A one-dimensional mixture of one Bose gas and two Fermi gases with contact repulsion

Spinless particles fill an infinite line, with ħ = 1, total density 1 and pair potentials λc δ(x − x′). We bound the ground-state energy per particle, E, at λ = 0.02, 0.2, 0.5 and 10.

Species | Density | Mass | c with A | c with B | c with C
A (boson) | 0.1 | 1 | 2 | 1 | 1
B (fermion) | 0.5 | 1 | 1 | – | 1
C (fermion) | 0.4 | 2 | 1 | 1 | –

Bounds on E and e(γ) are rounded outwards (lower ones down, upper ones up). Gaps come from the printed numbers.

A Lieb–Liniger gas of density n, inverse mass μ and coupling g has the energy density μn³e(γ)/2, with γ = g/(μn). Here e rises from γ at weak coupling to π²/3, and is enclosed from its integral equation, at the unrounded γ. The lowest state of any symmetry is bosonic, so this is a lower bound for any set of species that share μ and g. Split H into such pieces, where the μ's of those that hold a species add to at most its 1/mass, and the g's of those that hold a pair to at most its λc. The pieces' energies add to a lower bound. Like fermions never meet, so their coupling counts as ∞.

λ | Piece | n | μ | g | γ | e(γ) ≥ | Energy
0.02 | ABC | 1 | 0.0061 | 0.02 | 3.28 | 1.4226 | 0.004339
0.02 | A | 0.1 | 0.9939 | 0.02 | 0.201 | 0.16553 | 0.000082
0.02 | B | 0.5 | 0.9939 | ∞ | ∞ | 3.2898 | 0.204358
0.02 | C | 0.4 | 0.4939 | ∞ | ∞ | 3.2898 | 0.051995
So E ≥ 0.26077.
0.2 | ABC | 1 | 0.061 | 0.2 | 3.28 | 1.422 | 0.04337
0.2 | A | 0.1 | 0.939 | 0.2 | 2.13 | 1.094 | 0.00051
0.2 | B | 0.5 | 0.939 | ∞ | ∞ | 3.289 | 0.19302
0.2 | C | 0.4 | 0.439 | ∞ | ∞ | 3.289 | 0.04620
So E ≥ 0.2831.
0.5 | ABC | 1 | 0.15 | 0.5 | 3.33 | 1.4359 | 0.1077
0.5 | A | 0.1 | 0.85 | 0.5 | 5.88 | 1.9024 | 0.0008
0.5 | B | 0.5 | 0.85 | ∞ | ∞ | 3.2898 | 0.1748
0.5 | C | 0.4 | 0.35 | ∞ | ∞ | 3.2898 | 0.0368
So E ≥ 0.320.
10 | ABC | 1 | 0.5 | 10 | 20.0 | 2.724 | 0.681
10 | A | 0.1 | 0.5 | 10 | 200 | 3.225 | 0.001
10 | B | 0.5 | 0.5 | ∞ | ∞ | 3.289 | 0.103
So E ≥ 0.78.

From above, a group of species shares one Lieb–Liniger wavefunction, with μ averaged over its particles and g over its pairs. Groups that overlap are independent, and add the mean field λc n n′ for each two of their species. Separate domains divide the line; n is then the density inside one, and its energy is weighted by its share.

λ | Group | Domain (share) | n | μ | g | γ | e(γ) ≤ | Energy
0.02 | A | 1 (1) | 0.1 | 1 | 0.04 | 0.400 | 0.30292 | 0.000151
0.02 | B | 1 (1) | 0.5 | 1 | ∞ | ∞ | 3.2899 | 0.205619
0.02 | C | 1 (1) | 0.4 | 0.5 | ∞ | ∞ | 3.2899 | 0.052638
Mean field adds 0.005800, so E ≤ 0.26421.
0.2 | A | 1 (1) | 0.1 | 1 | 0.4 | 4.00 | 1.585 | 0.00079
0.2 | B | 1 (1) | 0.5 | 1 | ∞ | ∞ | 3.290 | 0.20563
0.2 | C | 1 (1) | 0.4 | 0.5 | ∞ | ∞ | 3.290 | 0.05264
Mean field adds 0.05800, so E ≤ 0.3171.
0.5 | A | 1 (1) | 0.1 | 1 | 1 | 10.0 | 2.311 | 0.0012
0.5 | B | 1 (1) | 0.5 | 1 | ∞ | ∞ | 3.290 | 0.2056
0.5 | C | 1 (1) | 0.4 | 0.5 | ∞ | ∞ | 3.290 | 0.0526
Mean field adds 0.1450, so E ≤ 0.405.
10 | A | 1 (0.1) | 1 | 1 | 20 | 20.0 | 2.725 | 0.136
10 | B | 2 (0.55) | 10/11 | 1 | ∞ | ∞ | 3.290 | 0.680
10 | C | 3 (0.35) | 8/7 | 0.5 | ∞ | ∞ | 3.290 | 0.430
So E ≤ 1.25.

Method | λ = 0.02 | λ = 0.2 | λ = 0.5 | λ = 10
E ≥, pieces of one species (0.02 s per λ) | 0.25840 | 0.2590 | 0.259 | 0.25
E ≥, pieces of up to two species (0.05 s) | 0.26006 | 0.2763 | 0.303 | 0.66
E ≥, pieces of up to three species (0.06 s) | 0.26077 | 0.2831 | 0.320 | 0.78
E ≤, all independent | 0.26421 | 0.3171 | 0.405 | 3.16
E ≤, one group | 1.31595 | 1.3160 | 1.316 | 1.32
E ≤, all apart | 0.93663 | 1.0126 | 1.069 | 1.25
E ≤, best grouping | 0.26421 | 0.3171 | 0.405 | 1.25
best gap/upper bound | 1.3% | 11% | 21% | 38%